Quenched free energy of a disordered Blume–Capel chain

An infinite chain has spins σ = 0, ±1. A step adds a spin, with weight x^(1 + σσ′) for its bond, times u if it is ±1 or v if it is 0. Steps are independently of type A with v = 2 or B with v = 3, equally likely, and x = 2 and u = 1 throughout. Bound γ = lim ⟨ln Z⟩/N = −βf per step.

Bounds are rounded outwards (lower ones down, upper ones up), as are the least and greatest ratios below. Gaps come from the printed numbers.

The state is the last spin, ±1 or 0. From the old state (row) to the new (column), the transfer matrices are A = [5 4; 4 4] and B = [5 6; 4 6].

By Jensen, averaging Z itself bounds γ from above: (1/2)A + (1/2)B = [5 5; 4 5] has the characteristic polynomial λ² − 10λ + 5 and top eigenvalue 5 + 2√5 ≈ 9.4721, so γ ≤ 2.2484. Multiplying each type's matrix by some c > 0 only adds ⟨ln c⟩ to γ, but can improve this annealed bound (Morita). Annealing shifts the types' frequencies to 0.450 and 0.550, and c = (6, 5) counters that. It gives [55 54; 44 54]/2, with eigenvalue (109 + √9505)/4 ≈ 51.6234, and subtracting (1/2) ln 6 + (1/2) ln 5 leaves γ ≤ 2.2434. Such weights on runs of 2, 3 and 4 steps give 2.2433352, 2.2433352 and 2.2433352. From below, ln Z is convex in the entries' logarithms, so each entry may be replaced by its geometric mean: [5 4.899; 4 4.899] has eigenvalue 9.3765, and γ ≥ 2.2382.

End the product of matrices with the column e = (1, 1), which doesn't change γ. A step M after the k steps W multiplies Z by a weighted mean of the ratios of WMe's components to We's, whatever came earlier. So the mean logarithms of the least and greatest ratio bound γ.
k = 0: Ae = (9, 8): 8 to 9; Be = (11, 10): 10 to 11. So (1/2) ln 8 + (1/2) ln 10 ≤ γ ≤ (1/2) ln 9 + (1/2) ln 11, or 2.191 ≤ γ ≤ 2.298.
k = 1: AAe = (77, 68): 17/2 to 77/9; ABe = (95, 84): 21/2 to 95/9; BAe = (93, 84): 42/5 to 93/11; BBe = (115, 104): 52/5 to 115/11. So (1/4) ln(17/2) + (1/4) ln(21/2) + (1/4) ln(42/5) + (1/4) ln(52/5) ≤ γ ≤ (1/4) ln(77/9) + (1/4) ln(95/9) + (1/4) ln(93/11) + (1/4) ln(115/11), or 2.2403 ≤ γ ≤ 2.2463.
k = 2: AAAe = (657, 580): 145/17 to 657/77; AABe = (811, 716): 179/17 to 811/77; ABAe = (801, 708): 59/7 to 801/95; ABBe = (991, 876): 73/7 to 991/95; BAAe = (793, 716): 179/21 to 793/93; BABe = (979, 884): 221/21 to 979/93; BBAe = (969, 876): 219/26 to 969/115; BBBe = (1199, 1084): 271/26 to 10.427. The unrounded ratios give 2.24317 ≤ γ ≤ 2.24350.
k = 3: AAAAe = (5605, 4948): 8.531 to 8.532; AAABe = (6919, 6108): 10.531 to 10.532; AABAe = (6837, 6036): 8.430 to 8.431; AABBe = (8459, 7468): 10.430 to 10.431; ABAAe = (6829, 6036): 503/59 to 8.526; ABABe = (8431, 7452): 621/59 to 10.526; ABBAe = (8349, 7380): 615/73 to 8.425; ABBBe = (10331, 9132): 761/73 to 10.425; BAAAe = (6765, 6108): 8.530 to 8.531; BAABe = (8351, 7540): 10.530 to 10.531; BABAe = (8253, 7452): 8.429 to 8.431; BABBe = (10211, 9220): 10.429 to 10.431; BBAAe = (8261, 7468): 8.525 to 8.526; BBABe = (10199, 9220): 10.525 to 10.526; BBBAe = (10101, 9132): 8.424 to 8.425; BBBBe = (12499, 11300): 10.424 to 10.425. The unrounded ratios give 2.243326 ≤ γ ≤ 2.243344.

Gaps are relative to the plain annealed bound's excess over the last row's midpoint, 0.0051.
k | sequences | γ ≥ | γ ≤ | gap | time
3 | 16 | 2.243326 | 2.243344 | 0.35% | <0.01 s
4 | 32 | 2.24333461 | 2.24333561 | 0.020% | <0.01 s
5 | 64 | 2.243335088 | 2.243335143 | 0.0011% | <0.01 s

The periodic chain AB = [41 54; 36 48] grows at 2.2428 per step, below γ. Long pure stretches, with eigenvalues (9 + √65)/2 and (11 + √97)/2, give 2.2439, above γ.